Ground-state conditions that use the Hamiltonian: one N=O bond and two lone pairs of thionitrous acid with its S–N bond stretched to 1.90 Å

Thionitrous acid (HNOS, SMILES SN=O), with its S–N bond stretched from 1.68 to 1.90 Å. It lies in the xy plane. Bond lengths in Å: N–O 1.20. We keep 8 electrons in 6 localized RHF/cc-pVDZ orbitals, and freeze the other 24. Filled in the mean field: 1 = σ(N–O), 2 = sp(N), 3 = πz(N–O), 4 = p(O). Empty: 5 = πz*(N–O), 6 = σ*(N–O).

H = Σ h_pq E_pq + ½ Σ (pq|rs)(E_pq E_rs − δ_qr E_ps), where E_pq = a_p†a_q + b_p†b_q, and a and b annihilate up and down electrons. Our bounds are for this finite model, defined by these rounded integrals, with h_pq = h_qp, (pq|rs) = (qp|rs) = (rs|pq) and all others zero. Repulsion integrals under 5 were replaced by their mean field. All energies are in millihartree.
h11 = −5760, h22 = −4120, h33 = −4438, h44 = −4410, h55 = −4066, h66 = −4168, h12 = −150, h14 = 92, h16 = 168, h24 = 118, h26 = −234, h35 = 139, h46 = 7
(11|11) = 937, (11|22) = 509, (11|33) = 651, (11|44) = 657, (11|55) = 613, (11|66) = 814, (22|22) = 808, (22|33) = 447, (22|44) = 342, (22|55) = 554, (22|66) = 548, (33|33) = 592, (33|44) = 577, (33|55) = 560, (33|66) = 615, (44|44) = 758, (44|55) = 509, (44|66) = 622, (55|55) = 595, (55|66) = 613, (66|66) = 778
(12|12) = 15, (13|13) = 71, (14|14) = 58, (15|15) = 26, (16|16) = 199, (23|23) = 31, (25|25) = 70, (26|26) = 45, (34|34) = 25, (35|35) = 179, (36|36) = 33, (45|45) = 16, (46|46) = 34, (56|56) = 40
(11|14) = −9, (11|16) = −37, (11|24) = −16, (11|26) = 65, (11|35) = −27, (22|12) = 11, (22|14) = −21, (22|16) = 124, (22|26) = −44, (22|35) = 157, (22|46) = −11, (33|14) = −7, (33|16) = −49, (33|24) = −6, (33|26) = 41, (33|35) = −60, (44|12) = −13, (44|14) = −8, (44|16) = −152, (44|26) = 55, (44|35) = −155, (44|46) = 9, (55|12) = 6, (55|14) = −6, (55|16) = 19, (55|26) = 19, (55|35) = 24, (66|14) = −11, (66|16) = −22, (66|24) = −8, (66|26) = 42, (66|35) = −15
(12|14) = −10, (12|16) = 25, (12|26) = 16, (12|35) = 19, (13|23) = 17, (13|25) = 30, (13|36) = −6, (13|56) = 47, (14|26) = −8, (14|46) = −34, (15|23) = 14, (15|25) = 16, (15|36) = 28, (15|56) = 6, (16|26) = −22, (16|35) = 145, (16|46) = −7, (23|25) = 45, (23|36) = 13, (23|56) = 13, (24|26) = −7, (24|46) = 5, (25|36) = 12, (25|56) = 22, (26|35) = −25, (34|45) = −18, (35|46) = −6

We want to raise a lower bound on the energy E of the lowest singlet by using that it is an eigenstate, and not just any state. The variational 2-RDM (two-electron reduced density matrix) lower bound, or bootstrap, is a semidefinite program. Its unknowns are the one- and two-body moments (expectation values), and it minimizes ⟨H⟩ under conditions that the true state meets. The moments that it finds, the minimizer, need not be those of any state. They can be taken real, and averaged over spin rotations and the changes of orbitals' signs that leave H unchanged. They obey the sum rules ⟨N⟩ = 8, ⟨E_pq N⟩ = 8⟨E_pq⟩ and ⟨S²⟩ = 0, with ⟨b_p†a_q S₊⟩ = 0 since S₊ = Σ a_p†b_p annihilates a singlet. The usual conditions are ⟨O†O⟩ ≥ 0 for every O that removes two electrons (the P condition), adds two (Q) or moves one (G), and each splits into a singlet and a triplet block by the spin of O. We first tried the removal, attachment and spin-flip conditions below on top of P, Q and G, with thresholds just under the exact ones, but together they closed under 1% of the gap. So, to give them more to do, we start with Q alone. At each step we try further conditions, going on to larger ones, up to a limit, if none gains much. We shortlist them by their results, and from that list keep the cheapest that gains at least two thirds as much as the best.

For orbital 1, say, α1 = a1†a1, β1 = b1†b1, α1′ = 1 − α1, n1 = E11, m1 = 2 − n1, S1 is its spin, and z1, s1 and d1 project on zero, single and double occupation. A configuration lists the number of electrons in each orbital. The upper bound comes from a trial state, here the lowest singlet eigenvector, at −22111.887. Its main configurations, with their weights rounded down, are 222200 94.2%, 220220 3.4%, 121211 1.0%, 022202 0.34%, 202220 0.29%, 221210 0.17%. Numbers are computed in floating point unless they are called proved. Proved bounds are rounded outwards. Unproved energies and gains can be off by 1 in their last digit, as we round them so that they add up. Working uses the printed numbers, an expectation value given without working uses the unrounded moments, and a 0 may be a small number rounded.

If O takes the state into sectors whose energies are all at least E + Δ, then ⟨O†[H, O]⟩ ≥ Δ⟨O†O⟩. With O a combination of single annihilators (removal) or creators (attachment), this is a matrix condition on the two-body moments, as in the extended Koopmans theorem. For spin flips, O is a combination of the a_p†b_q, and we add the same inequality for O†, which cancels the three-body terms.

We need proved thresholds Δ. The trial state proves E ≤ −22111.886, and P, Q and G prove these bounds on the neighbouring sectors, all rounded outwards.
Removing an electron gives a doublet, at least −21623.776. So removal energies are at least −21623.776 − (−22111.886) ≥ 488.
Adding an electron gives a doublet, at least −21950.889. So attachment energies are at least −21950.889 − (−22111.886) ≥ 160.
Flipping a spin gives a triplet, at least −21972.439. So spin-flip energies are at least −21972.439 − (−22111.886) ≥ 139.

Step 1. Q alone gives −22328.238, which leaves a gap of 216.351. We show a few of the moments, rounded, in units of 10⁻³. We mostly pick ones that differ a lot from the trial state's, or that a test below depends on.
moment | meaning | trial state | minimizer
d5 | πz*(N–O) doubly occupied | 39 | 530
d6 | σ*(N–O) doubly occupied | 5 | 526
n6 | electrons in σ*(N–O) | 22 | 107
n5n6 | electrons in πz*(N–O) times electrons in σ*(N–O) | 14 | −715
S5·S6 | spin correlation of πz*(N–O) and σ*(N–O) | −3 | 694
E65² | a pair from πz*(N–O) to σ*(N–O) | 9 | −2801
E51E63 | electrons from σ(N–O) to πz*(N–O) and from πz(N–O) to σ*(N–O) | 29 | 610
Against the trial state, the minimizer changes the terms of H that move no electrons by +169.46. Among the others, it saves most on moving a pair from πz*(N–O) to σ*(N–O) (−112.43), then two electrons from σ(N–O) and πz(N–O) to πz*(N–O) and σ*(N–O) (−91.10), then a pair from σ(N–O) to σ*(N–O) (−87.87).
With K = n5 + n6 electrons excited, ⟨K(K − 1)⟩/⟨K⟩ would be 1 for double excitations alone. It is 1.02 in the trial state and 2.68 in the minimizer, whose excitations come in larger bunches.

The largest Δ at which each condition holds in the trial state is 555 for removal, 166 for attachment and 151 for spin flips, and in the minimizer 566, 321 and −51. That leaves out the eigenvectors of the right-hand side's matrix with eigenvalues under 0.0001.

At each step we search separately for broken removal, attachment and spin-flip inequalities, and reserve up to two numbered tests for them in this step, and up to one in each later step, even if other kinds of test promise more. To find the other numbered tests, we scan thousands of simple inequalities at the minimizer, and pick a few that it breaks, favouring short ones with a large estimated gain. For contrast, we sometimes add one that it meets.

(1) This tests the energy of flipping a spin in πz*(N–O) and σ*(N–O), with O = a5†b6 + a6†b5. We write out the commutator's largest terms, with the moments as plain numbers, and add the others last.
⟨[O†, [H, O]]⟩ = ⟨147 E65² − 330 d6 + 146 E63² − 146 E53² − 173 E61² + 173 E51² + 604 n5 + …⟩ = 147(−2.8013) − 330(0.5262) + 146(0.7612) − 146(−0.7514) − 173(−0.5622) + 173(0.555) + 604(0.147) + 153.34 ≈ 70.81
⟨O†O + OO†⟩ = ⟨n5 + n6 − n5n6 + (4/3) S5·S6 − 2 E65²⟩ = 7.497
With Δ = 139, ⟨[O†, [H, O]]⟩ − Δ⟨O†O + OO†⟩ = 70.81 − 139(7.497) ≈ −971.27, which is impossible. The trial state gives 91.88.

(2) An orbital that is empty or doubly occupied acts as a spin ½ (Anderson's pseudospin), which adding a pair flips. W = ¼[(n5 − 1)(n6 − 1) − (E56² + E65²)] is a product of the pseudospins of πz*(N–O) and σ*(N–O). It is ¼ or −¾ if neither is singly occupied, and otherwise 0. So W ≤ ¼(1 − s5).
⟨¼(1 − s5) − W⟩ = ⟨¼ n6 + ½ d5 − ¼ n5n6 + ½ E65²⟩ = ¼(107) + ½(530) − ¼(−715) + ½(−2801) = −930, which is impossible. The trial state gives 26.2.

Erdahl's T1 condition is ⟨O†O + OO†⟩ ≥ 0 for any sum O of products of three annihilators. The three-body terms cancel. T2 is like T1, but for products of a creator followed by two annihilators. Braces limit O to some orbitals. Three sets in braces give the orbitals for each of O's three factors.
A condition's cost is its number of Lagrange multipliers: one for an equation or inequality, and r(r + 1)/2 for each spin block with r rows, which makes 2034 for P, Q and G. Its least eigenvalue is that of its matrix at the current minimizer, in the moments' units, with a row for each distinct product of operators. Its gain is the rise in the bound when we add it and solve again.
To search for good orbitals for a type of condition, we estimate the gains of many choices, solve with up to three of the most promising, and list the best. Other candidates may just take the orbitals of a numbered test. In all we solve with 16 conditions, and list 12.
condition | cost | least eigenvalue | gain
(1) alone | 1 | – | 6.009
(2) alone | 1 | – | 40.586
removal energies ≥ 488 | 21 | – | 0.000
attachment energies ≥ 160 | 21 | – | 0.000
(2) for every choice of orbitals | 30 | – | 40.586
T1 on {3,5,6} | 37 | −933 | 70.299
T2 on {5,6}†{3}{5,6} | 46 | −1853 | 45.142
triplet P | 120 | 0.04 | 0.000
singlet P | 231 | −876 | 55.534
spin-flip energies ≥ 139 | 666 | – | 42.140
singlet G | 666 | −1862 | 209.053
triplet G | 666 | −933 | 58.493
We keep singlet G, and the gap falls to 7.298.

Step 2. The unit is now 10⁻⁴.
moment | meaning | trial state | minimizer
n5 | electrons in πz*(N–O) | 914 | 1008
z1 | σ(N–O) empty | 38 | 66
n5n6 | electrons in πz*(N–O) times electrons in σ*(N–O) | 143 | 308
S1·S6 | spin correlation of σ(N–O) and σ*(N–O) | −64 | −68
E61² | a pair from σ(N–O) to σ*(N–O) | −1207 | −1593
⟨K(K − 1)⟩/⟨K⟩ is 1.28, against 1.02 in the trial state.

(3) The spin of σ(N–O) can't pair fully with πz(N–O) and σ*(N–O) at once. They have spin j ≤ 1, and its product with a spin ½ is at least −(j + 1)/2. So S1·(S3 + S6) ≥ −s1.
⟨s1 + S1·S3 + S1·S6⟩ = 78 + (−36) + (−68) = −26, which is impossible. The trial state gives 6.2.

(4) W = S1·S6 − 2 S1·S5 vanishes unless σ(N–O) has an unpaired electron. If only orbital 6 has one too, W ≥ −¾, and if only 5 has, W ≥ −½. If both have, W is −¼ in the quartet and ¼ ± ½√7 in the doublets. So, rounding down, W ≥ −(9/8) s1.
⟨(9/8) s1 + S1·S6 − 2 S1·S5⟩ = (9/8)(78) + (−68) − 2(41) ≈ −62, which is impossible. The trial state gives 10.2.

We can ask that a few orbitals have a positive reduced density matrix, with only the electron numbers and spins that the other orbitals can complete. Its higher moments are new unknowns, shared with any other condition on those orbitals. The stability condition is ⟨[O†, [H, O]]⟩ ≥ 0 for every combination O of the E_pq, which keeps N and S and so can't lower the energy. A density matrix has a row for each allowed state. Higher moments are chosen to make the least eigenvalue as large as possible, even where kept conditions share them.
We solve with 17 conditions, and list 12. From a long list like this one we also drop some at random, but never the best of all.
condition | cost | least eigenvalue | gain
attachment energies ≥ 160 | 21 | – | 0.000
removal energies ≥ 488 | 21 | – | 0.000
T1 on {1,2,6} | 37 | −27 | 0.448
(3) for every choice of orbitals | 60 | – | 0.643
density matrix of {1,3,6} | 91 | −2.1 | 1.756
density matrix of {1,5,6} | 91 | −4.9 | 1.837
triplet P | 120 | 9.3 | 0.000
(4) for every choice of orbitals | 120 | – | 0.688
singlet P | 231 | −165 | 1.569
spin-flip energies ≥ 139 | 666 | – | 0.000
triplet G | 666 | −31 | 2.223
stability condition | 666 | – | 0.000
The last addition has cut the gain of spin-flip energies ≥ 139 from 42.140 to 0.000. We keep the density matrix of {1,5,6}, and the gap falls to 5.461.

Step 3. The unit is now 10⁻⁵.
moment | meaning | trial state | minimizer
z3 | πz(N–O) empty | 3551 | 3932
n5n6 | electrons in πz*(N–O) times electrons in σ*(N–O) | 1430 | 2686
S1·S5 | spin correlation of σ(N–O) and πz*(N–O) | 229 | 41
E61² | a pair from σ(N–O) to σ*(N–O) | −12069 | −13354
E63² | a pair from πz(N–O) to σ*(N–O) | −3154 | −9077
⟨K(K − 1)⟩/⟨K⟩ is 1.26, against 1.02 in the trial state.

(5) Let T = S3 + S4 + S5, the spin of πz(N–O), p(O) and πz*(N–O), and X = s5 − s3 − s4. If just 5 is singly occupied, X = 1 and a spin is left over, so T² ≥ ¾. Otherwise X ≤ 0. So T² ≥ ¾X.
⟨T² − ¾X⟩ = ⟨(3/2) s3 + (3/2) s4 + 2 S3·S4 + 2 S3·S5 + 2 S4·S5⟩ = (3/2)(888) + (3/2)(36) + 2(14) + 2(−687) + 2(4) = 48, so it holds. The trial state gives 354.

(6) This tests the amplitude for moving a pair from πz(N–O) to σ*(N–O) with the T2 operators u = b3†a1a6, v = b3†a3a5 and w = b6†a1a3, writing (u,v) for ⟨u†v + vu†⟩.
(u,u) = ⟨α1β3′α6 + α1′β3α6′⟩ = ⟨α1′ − α1′β3′ − α1′α6 + β3′α6⟩ = 1018 − 550 − 1004 + 631 = 95
(v,v) = ⟨α3β3′α5 + α3′β3α5′⟩ = ⟨α3′ − α3′β3′ − α3′α5 + β3′α5⟩ = 4376 − 3932 − 4360 + 3902 = −14, which is already impossible
(w,w) = ⟨α1α3β6′ + α1′α3′β6⟩ = ⟨1 − α1′ − α3′ − β6 + α1′α3′ + α1′β6 + α3′β6⟩ = 100000 − 1018 − 4376 − 1200 + 385 + 555 + 631 = 94977
(u,v) = ⟨a1†a6†a5a3⟩ = 12
(u,w) = ⟨−a6†b6†b3a3⟩ = 4538
(v,w) = ⟨a5†b6†b3a1⟩ = −2245
For O = 18u − 18v − w, (O,O) = 324(95) + 324(−14) + 94977 − 648(12) − 36(4538) + 36(−2245) = −130743, which is impossible. The trial state gives 49418. Mixing in 130743/180161 ≈ 73% of the trial state would repair it, so alone it can close at most that much of the gap.

Doublet or quartet limits O to that spin.
We solve with 20 conditions, and list 12.
condition | cost | least eigenvalue | gain
(6) alone | 1 | – | 0.633
(6) with any coefficients | 6 | −217 | 0.693
attachment energies ≥ 160 | 21 | – | 0.000
removal energies ≥ 488 | 21 | – | 0.000
T1 on {1,2,6} | 37 | −121 | 0.267
T2 on {3,5}†{3}{1,2,6} | 99 | −206 | 0.458
triplet P | 120 | 74 | 0.000
T1 on {1,3,5,6} | 220 | −1072 | 0.801
singlet P | 231 | −1448 | 1.090
quartet T2 on {2,3,5,6}†{1,5,6}{3,5,6} | 300 | −1099 | 1.942
triplet G | 666 | −368 | 1.030
spin-flip energies ≥ 139 | 666 | – | 0.000
We keep quartet T2 on {2,3,5,6}†{1,5,6}{3,5,6}, and the gap falls to 3.519.

Step 4. The unit is now 10⁻⁴.
moment | meaning | trial state | minimizer
m2 | holes in sp(N) | 93 | 132
n5 | electrons in πz*(N–O) | 914 | 998
E21 | an electron from σ(N–O) to sp(N) | 55 | 78
E62² | a pair from sp(N) to σ*(N–O) | −384 | −753
E61E53 | electrons from σ(N–O) to σ*(N–O) and from πz(N–O) to πz*(N–O) | −1836 | −1897
Against the trial state, the minimizer changes the terms of H that move no electrons by +6.01. Among the others, it saves most on moving two electrons from σ(N–O) and πz(N–O) to πz*(N–O) and σ*(N–O) (−1.72), then a pair from sp(N) to σ*(N–O) (−1.66), then a pair from σ(N–O) to σ*(N–O) (−1.46).

(7) This tests the amplitude for moving a pair from sp(N) to σ*(N–O) with the T2 operators u = b2†a1a6, v = b2†a2a6, w = b1†a1a6 and x = b6†a1a2.
(u,u) = ⟨α1β2′α6 + α1′β2α6′⟩ = ⟨α1′ − α1′β2′ − α1′α6 + β2′α6⟩ = 98 − 7 − 94 + 17 = 14
(v,v) = ⟨α2β2′α6 + α2′β2α6′⟩ = ⟨α2′ − α2′β2′ − α2′α6 + β2′α6⟩ = 66 − 52 − 29 + 17 = 2
(w,w) = ⟨α1β1′α6 + α1′β1α6′⟩ = ⟨α1′ − α1′β1′ − α1′α6 + β1′α6⟩ = 98 − 42 − 94 + 48 = 10
(x,x) = ⟨α1α2β6′ + α1′α2′β6⟩ = ⟨1 − α1′ − α2′ − β6 + α1′α2′ + α1′β6 + α2′β6⟩ = 10000 − 98 − 66 − 120 + 9 + 48 + 17 = 9790
(u,v) = ⟨−a2†a1 + a2†a1β2′ + a2†a1α6⟩ = −39 + 2 + 31 = −6
(u,w) = ⟨b2†b1α1′ − b2†b1α6⟩ = 8 − 3 = 5
(u,x) = ⟨−a6†b6†b2a2⟩ = 376
(v,w) = ⟨−a1†b2†b1a2⟩ = 2
(v,x) = ⟨a6†b6†b2a1⟩ = 125
(w,x) = ⟨−a6†b6†b1a2⟩ = −125
For O = 18u + 17v − 10w − x, (O,O) = 324(14) + 289(2) + 100(10) + 9790 + 612(−6) − 360(5) − 36(376) − 340(2) − 34(125) + 20(−125) = −10534, which is impossible. The trial state gives 4861.

We solve with 20 conditions, and list 12.
condition | cost | least eigenvalue | gain
(7) with any coefficients | 10 | −14 | 0.152
removal energies ≥ 488 | 21 | – | 0.000
attachment energies ≥ 160 | 21 | – | 0.000
T1 on {1,2,6} | 37 | −17 | 0.167
triplet P | 120 | 13 | 0.000
singlet P | 231 | −53 | 0.726
T2 on {1,2,6}†{2,6}{1,2,6} | 345 | −19 | 0.254
density matrix of {1,2,4,6} | 507 | −1.4 | 0.987
spin-flip energies ≥ 139 | 666 | – | 0.000
triplet G | 666 | −16 | 0.367
T2 on {1,2,6}†{2,6}{1,2,4,6} | 786 | −20 | 0.298
T1 on {1,2,3,5,6} | 875 | −38 | 0.633
We keep singlet P, and the gap falls to 2.793.

Step 5.
moment | meaning | trial state | minimizer
d6 | σ*(N–O) doubly occupied | 50 | 67
n5 | electrons in πz*(N–O) | 914 | 976
z1 | σ(N–O) empty | 38 | 44
m2n6 | holes in sp(N) times electrons in σ*(N–O) | 43 | 99
E61² | a pair from σ(N–O) to σ*(N–O) | −1207 | −1307

(8) This tests the amplitude for moving an electron from σ(N–O) to sp(N) with the T2 operators u = b1†a1a3, v = b6†a3a6 and w = b1†a2a3.
(u,u) = ⟨α1β1′α3 + α1′β1α3′⟩ = ⟨β1′ − α1′β1′ + α1′α3′ − β1′α3′⟩ = 98 − 44 + 14 − 43 = 25
(v,v) = ⟨α3α6β6′ + α3′α6′β6⟩ = ⟨α6 − α3′α6 + α3′β6 − α6β6⟩ = 122 − 30 + 44 − 67 = 69
(w,w) = ⟨β1′α2α3 + β1α2′α3′⟩ = ⟨β1′ − β1′α2′ − β1′α3′ + α2′α3′⟩ = 98 − 7 − 43 + 8 = 56
(u,v) = ⟨a1†b6†b1a6⟩ = 42
(u,w) = ⟨a2†a1β1′ − a2†a1α3′⟩ = 8 − 9 = −1
(v,w) = ⟨a2†b6†b1a6⟩ = −25
For O = 5u − 3v − w, (O,O) = 25(25) + 9(69) + 56 − 30(42) − 10(−1) + 6(−25) = −98, which is impossible. The trial state gives 65. So alone it can close at most 98/163 ≈ 60% of the gap.

T2′ extends T2 by letting each of its two squares add its own single annihilators, on any of the same orbitals, to O.
We solve with 19 conditions, and list 12.
condition | cost | least eigenvalue | gain
(8) alone | 1 | – | 0.082
removal energies ≥ 488 | 21 | – | 0.000
attachment energies ≥ 160 | 21 | – | 0.000
triplet P | 120 | 13 | 0.000
density matrix of {1,2,4,6} | 507 | −1.1 | 0.733
triplet G | 666 | −17 | 0.149
spin-flip energies ≥ 139 | 666 | – | 0.000
T1 on {1,2,3,5,6} | 875 | −12 | 0.276
T2′ on {1,2,6}†{1,5,6}{2,3,6} | 2191 | −21 | 0.447
all of T1 | 2695 | −17 | 0.735
T2′ on {1,2,3,6}†{1,3,5}{2,3,5,6} | 4761 | −18 | 1.133
T2 on {1,2,3,5,6}†{1,3,5}{2,3,5,6} | 6085 | −18 | 1.351
We keep T2′ on {1,2,3,6}†{1,3,5}{2,3,5,6}, and the gap falls to 1.660.

How much does the threshold matter? The least spin-flip energy, from the sectors' lowest eigenvalues, is 146.7. We impose the spin-flip condition with several thresholds, valid or not.
Δ | bound at the start | with our other additions
−61 | −22327.237 | −22113.547
139 | −22286.098 | −22113.547
155 | −22284.902 | −22113.410
170 | −22279.922 | −22107.013
250 | over 100 above the trial state | over 100 above the trial state
From Δ = 170 on, a result lies above the trial state's −22111.887. So a threshold that is only guessed can give a false bound.

Our five additions cost 6049. Leaving out each addition in turn would lose 15.558, 0.093, 0.001, 0.859 and 1.133. For comparison, P, Q and G leave 3.500 alone, or 0.115 with all of T2′.

For the conditions that we kept, the Lagrange multipliers write H as a constant plus terms with nonnegative expectation values (a sum-of-squares certificate, too long to print). Rounding them and the trial state, checking in exact arithmetic and rounding the result outwards proves −22113.547 ≤ E ≤ −22111.886.
Evaluating the certificate in the trial state shows where the remaining gap is, rounded so as to add up: 0.389 in Q, 0.663 in singlet G, 0.054 in the density matrix of {1,5,6}, 0.016 in quartet T2 on {2,3,5,6}†{1,5,6}{3,5,6}, 0.141 in singlet P and 0.397 in T2′ on {1,2,3,6}†{1,3,5}{2,3,5,6}.